Weighted clusters for the spin-1/2 Heisenberg model on the doubled hexagonal close-packed lattice, J = (−0.6, 0.8, 1)

Spins 1/2 sit on the infinite doubled hexagonal close-packed lattice (two copies, or layers, joined site by site). Its 3D cell has four sites (A1 to A4), and A1(1,0,0) is A1 shifted by (1,0,0) cells. Each cell's 26 bonds form three symmetry classes:
class 1, J₁ = −0.6: A1–A1(1,0,0), A1–A1(0,1,0), A1–A1(1,1,0), A2–A2(1,0,0), A2–A2(0,1,0), A2–A2(1,1,0), A3–A3(1,0,0), A3–A3(0,1,0), A3–A3(1,1,0), A4–A4(1,0,0), A4–A4(0,1,0), A4–A4(1,1,0) (in a layer, making sheets)
class 2, J₂ = 0.8: A1–A3, A1–A3(−1,0,0), A1–A3(0,1,0), A1–A3(0,0,−1), A1–A3(−1,0,−1), A1–A3(0,1,−1), A2–A4, A2–A4(−1,0,0), A2–A4(0,1,0), A2–A4(0,0,−1), A2–A4(−1,0,−1), A2–A4(0,1,−1) (in a layer, making separate nets)
class 3, J₃ = 1: A1–A2, A3–A4 (rungs, making dimers)
H = Σ J Sᵢ·Sⱼ counts each bond once, with ħ = 1. Bound the ground-state energy per site, e.

Bounds are rounded outwards (lower ones down, upper ones up). Gaps and percentages come from the printed numbers.

Let c₁, c₂, c₃ be the means of ⟨S·S⟩ over each class. Then e = −1.8 c₁ + 2.4 c₂ + 0.5 c₃. Adding angular momenta shows −c₁ ≥ −1/4 on a bond, 2c₂ + c₃ ≥ −5/4 on a three-arm star (A1, A2, A3, A3(−1,0,0)) and 6c₂ + c₃ ≥ −9/4 on a seven-arm star (A1, A2, A3, A3(−1,0,0), A3(0,1,0), A3(0,0,−1), A3(−1,0,−1), A3(0,1,−1)). Multiplying by 1.8, 0.15 and 0.35 and summing gives e ≥ −1.4250.

Any state bounds e from above. These repeat a unit along the given cell vectors, perhaps with commuting or disjoint gates on top, so that interval arithmetic can evaluate them on the infinite lattice.
optimized unit | repeated by | e ≤
four unentangled spins | (1,0,0) (0,1,0) (0,0,1) | −1.175 + 10⁻⁶
four spins with 26 commuting gates exp(−iθSᶻSᶻ), one a bond, in local axes | (1,0,0) (0,1,0) (0,0,1) | −1.2514
one 16-site cluster | (2,2,0) (1,−1,0) (0,1,1) | −1.2178
one 16-site cluster joined by four 4-site gates | (1,2,0) (1,0,1) (1,0,−1) | −1.2400

For Anderson's cluster bound, spread one cell's total couplings, −7.2 for c₁, 9.6 for c₂ and 2 for c₃, over the matching terms in a cluster, to make an operator W. Averaged over its symmetry copies, ⟨W⟩ = 4e in the ground state, so e ≥ λ/4 for its lowest eigenvalue λ. The weights can be tuned, and other terms added with weights that cancel over equivalent places, since neither changes that average. These are six of 49 clusters tried with tuned weights, each the best trade-off of bound and simplicity in its size range, except V, picked as a weaker contrast:
I, a tetrahedron with two of its 29 neighbours: A1, A3, A3(−1,0,0), A3(0,1,0), A1(0,0,1), A2
II, A1 with seven of its 13 neighbours: A1, A2, A3, A3(−1,0,0), A3(0,1,0), A3(0,0,−1), A3(−1,0,−1), A3(0,1,−1)
III, a tetrahedron with seven of its 29 neighbours: A1, A3, A3(−1,0,0), A3(0,1,0), A2, A3(1,1,0), A3(−1,1,0), A3(−1,−1,0), A3(0,0,−1), A3(−1,0,−1), A3(0,1,−1)
IV, a tetrahedron with seven of its 29 neighbours and one further site: A1, A3, A3(−1,0,0), A3(0,1,0), A2, A4, A4(−1,0,0), A4(0,1,0), A2(0,0,1), A3(0,0,−1), A3(−1,0,−1), A3(0,1,−1)
V, A1 with six of its 13 neighbours and six further sites: A1, A3, A3(−1,0,0), A3(0,1,0), A3(0,0,−1), A3(−1,0,−1), A3(0,1,−1), A4, A4(−1,0,0), A4(0,1,0), A4(0,0,−1), A4(−1,0,−1), A4(0,1,−1)
VI, A1 with seven of its 13 neighbours and six further sites: A1, A2, A3, A3(−1,0,0), A3(0,1,0), A3(0,0,−1), A3(−1,0,−1), A3(0,1,−1), A3(1,1,0), A3(−1,1,0), A3(−1,−1,0), A3(1,1,−1), A3(−1,1,−1), A3(−1,−1,−1)

The table has certified lower bounds on e, with the number of free weights in brackets. The gap is from a row's best bound to the best trial state's energy, relative to that energy's magnitude, 1.2514.
cluster | sites | bonds by class | equal weights | tuned weights | added pair terms | added four-site terms | gap | seconds
I | 6 | 3+6+1 | −1.5790 | −1.5482 (1) | none free | −1.5482 (2) | 24% | <0.1
II | 8 | 6+6+1 | −1.3839 | none free | none free | none free | 11% | <0.1
III | 11 | 12+6+1 | −1.3777 | −1.3652 (3) | −1.3652 (5) | −1.3652 (24) | 9.1% | 0.5
IV | 12 | 9+12+4 | −1.4635 | −1.3817 (6) | −1.3678 (11) | −1.3678 (90) | 9.3% | 6
V | 13 | 12+6+6 | −1.4320 | −1.4320 (1) | −1.4320 (3) | −1.4320 (63) | 14% | 2
VI | 14 | 18+6+1 | −1.3751 | −1.3628 (1) | −1.3627 (3) | not run | 8.9% | 2
On VI, tuned weights close 9.9% of the gap from −1.3751 and added pair terms 0.081%. The 11 sites of III beat the 13 of V by 0.0668.

Number the sites of III from 1 to 11. Each row's terms share its weight evenly.
for | terms | equal weight | mean in a ground state of that W | tuned weight
c₁ | 2–3, 2–4, 3–4 | −1.8 | 0.250 | 5.21
c₁ | 2–6, 2–8, 3–7, 3–8, 4–6, 4–7 | −3.6 | 0.244 | −13.79
c₁ | 9–10, 9–11, 10–11 | −1.8 | 0.250 | 1.38
c₂ | 1–2, 1–3, 1–4 | 4.8 | −0.308 | 5.35
c₂ | 1–9, 1–10, 1–11 | 4.8 | −0.320 | 4.25
c₃ | 1–5 | 2 | −0.361 | 2
Equal weights let c₂ be −0.320 on 1–9 but −0.308 on the equivalent 1–2. Tuning gives these two terms the weights 1.4 and 1.8, and both means become −0.308 in a mixture of the tuned W's lowest states. For total Sᶻ = 1/2, 3/2, 5/2, 7/2, 9/2, W's lowest levels are −5.4622, −5.4622, −5.4622, −5.4621, −5.4606, and no other sector goes below the least of them. With these rounded weights, interval Cholesky factorization proves W ≥ −5.4623, so e ≥ −1.3656. The table's −1.3652 comes from a separate certificate, with the weights tuned to seven decimals.

The best lower bound is the table's entry for VI with added pair terms, whose certificate isn't printed. So −1.3627 ≤ e ≤ −1.2514, which is 0.0764 to 0.1877 below the unentangled state's −1.175. Quantum Monte Carlo on 1024 sites at temperature 1/40 gives an uncertified −1.2606 ± 0.0003, 92% of the way from the lower bound to the upper.
uncertified mean | optimum of cluster VI | best trial state | difference × coefficient in e
c₁ | 0.2439 | 0.2365 | 0.0133
c₂ | −0.3070 | −0.2837 | 0.0559
c₃ | −0.3735 | −0.2899 | 0.0418
The last column adds up to 0.1110, which differs from cluster VI's gap of 0.1113 owing to rounding.

Retuning cluster III, without added terms, at other values of J₁ gives these bounds, beside its uncertified means:
J₁ | e ≥ | c₁ | c₂ | c₃
−1.2 | −1.8083 | 0.25 | −0.30 | −0.37
−1 | −1.6603 | 0.25 | −0.31 | −0.37
−0.8 | −1.5126 | 0.25 | −0.31 | −0.37
−0.4 | −1.2183 | 0.24 | −0.31 | −0.37
−0.2 | −1.0720 | 0.24 | −0.31 | −0.37
0.2 | −0.7820 | 0.24 | −0.31 | −0.36
Used as a trial state at another J₁, the original ground state has energy e + (3c₁)(J₁ + 0.6), which can't be below that row's bound. Since e ≤ −1.2514, J₁ = 0.2 gives c₁ ≥ (−0.7820 + 1.2514)/2.4 ≥ 0.195.